Cutting a C₁₂H₁₂ hydrocarbon with one square into fragments: lower bounds in the extended Hubbard model

The molecule is C₁₂H₁₂, with the SMILES C=CC=CC=C(C=C)C1=CC=C1. Its 12 carbons, numbered in that order, have one π orbital each, and the 12 bonds are 1–2–…–8, 9–10–11–12, 6–9 and 9–12. The Hamiltonian is H = −t Σ hᵢⱼ + U Σ nᵢ↑nᵢ↓ + V Σ (nᵢ − 1)(nⱼ − 1), where hᵢⱼ = Σσ (c†ᵢσ cⱼσ + h.c.) hops along a bond. Here t = 1, U = 6 and V = 1.5 on the bonds, so energies are in units of t.

We bound E₀, the lowest energy of this finite lattice model with 12 π electrons, using interacting pieces of at most six atoms.

Bounds are rounded outwards (lower ones down, upper ones up, after a tiny safety margin that can shift even round values). Gaps and percentages come from the printed numbers.

From above, the best determinant found, which breaks spin symmetry with |n↑ − n↓| up to 0.90, gives −4.877 and a Lanczos vector of spin 0 over 853,776 determinants gives E₀ ≤ −6.061, with a hopping energy of −10.2. For a lower bound, put xᵢ = nᵢ − 1 and qᵢ = xᵢ²/2. Since Σxᵢ = 0, the on-site terms equal 6Σqᵢ. If H is cut into pieces, E₀ is at least the sum of their lowest eigenvalues, each taken over all electron numbers N and spins S (Anderson's bound).

Start with the bonds. Each term is shared equally among those of the 12 pieces that contain it. Like pieces share a row.

piece | how many | N, S | energy ≥
−h₁₂ + 6q₁ + 3q₂ + (3/2)x₁x₂ | 2 | 2, 0 | −1.00001
−h₂₃ + 3(q₂ + q₃) + (3/2)x₂x₃ | 5 | 2, 0 | −1.38601
−h₅₆ + 3q₅ + 2q₆ + (3/2)x₅x₆ | 4 | 2, 0 | −1.56156
−h₆₉ + 2(q₆ + q₉) + (3/2)x₆x₉ | 1 | 2, 0 | −1.76557

So E₀ ≥ −2×1.00001 − 5×1.38601 − 4×1.56156 − 1.76557 = −16.94188. The pieces' ground states disagree: ⟨q₇⟩ is 0.100 in {7, 8} but 0.189 in {6, 7} (the symmetry-averaged trial state has 0.083). Moving a little of a term to the piece where it contributes the higher energy raises the sum.

The next table tunes the shares, then adds a free-electron piece that spans the whole graph (its minimum is −Σ|one-electron levels|), and then lets overlapping pieces trade terms Sᵢ·Sⱼ, xᵢxⱼ and longer hops that cancel in the sum. A piece that lies inside a larger one is dropped. A linking piece is a bond that those rings miss, with its neighbours if that makes at most six.

pieces | how many | atoms in each | equal | tuned | free piece | trades | gap/hopping energy | seconds
bonds | 12 | 2 | −16.942 | −16.633 | −11.830 | −11.830 | 57% | 0.6
stars (an atom and its neighbours) | 10 | 3–4 | −9.416 | −7.545 | −7.508 | −7.413 | 13% | 0.9
connected triples | 14 | 3 | −10.190 | −8.332 | −8.112 | −8.074 | 20% | 1.5
squares with linking pieces | 7 | 4–6 | −8.404 | −6.646 | −6.646 | −6.530 | 4.6% | 7.3
connected sets of four | 16 | 4 | −9.897 | −6.775 | −6.775 | −6.633 | 5.6% | 3.7
bonds with all their neighbours | 7 | 4–6 | −8.385 | −6.481 | −6.481 | −6.431 | 3.6% | 10

For the bonds with all their neighbours, the three steps remove 82%, 0% and 2% of the equal shares' gap.

Here is a whole certificate on the bonds with all their neighbours, with the shares from the column “tuned” rounded. One piece is left with no terms. A piece's slack is its mean in the trial state less its bound.

piece | copies | N, S | energy ≥ | slack
−(h₁₂ + h₂₃) − 0.4h₃₄ + 6(q₁ + q₂) + 4.8q₃ − 0.35q₄ + 1.5(x₁x₂ + x₂x₃) + 0.6x₃x₄ | 1 | 4, 0 | −1.455 | 0.064
0.05(q₃ + q₄) | 1 | 2, 0 or 2, 1 | −0.001 | 0.009
−0.6h₃₄ − 0.9h₄₅ − 0.35h₅₆ + 1.15q₃ + 6.15q₄ + 4.3q₅ − 0.3q₆ + 0.9x₃x₄ + 1.3x₄x₅ + 0.25x₅x₆ | 1 | 3, 1/2 or 5, 1/2 | −1.098 | 0.169
−0.1(h₄₅ + h₆₇ + h₆₉) − 0.25h₅₆ + 0.15q₄ + 1.3q₅ + 1.45q₆ + 0.05q₇ + 0.1q₉ + 0.2(x₄x₅ + x₅x₆) + 0.3x₆x₇ + 0.25x₆x₉ | 1 | 5, 1/2 | −0.294 | 0.058
−0.4h₅₆ − 0.9h₆₇ − 0.3h₆₉ − h₇₈ + 0.4q₅ + 5.05q₆ + 5.95q₇ + 6q₈ + 0.2q₉ + 1.05x₅x₆ + 1.2x₆x₇ + x₆x₉ + 1.5x₇x₈ | 1 | 4, 0 or 6, 0 | −1.453 | 0.109
−0.6h₆₉ − (h₉,₁₀ + h₉,₁₂ + h₁₀,₁₁ + h₁₁,₁₂) − 0.2q₆ + 5.7q₉ + 6(q₁₀ + q₁₁ + q₁₂) + 0.25x₆x₉ + 1.5(x₉x₁₀ + x₉x₁₂ + x₁₀x₁₁ + x₁₁x₁₂) | 1 | 5, 1/2 | −2.217 | 0.046

So E₀ ≥ −1.455 − 0.001 − 1.098 − 0.294 − 1.453 − 2.217 = −6.518. The slacks add up to 0.455, which is this certificate's gap up to rounding, and 37% of that lies in the piece on {3, 4, 5, 6}. The best entry in the table of all the cuts gives −6.431 ≤ E₀ ≤ −6.061.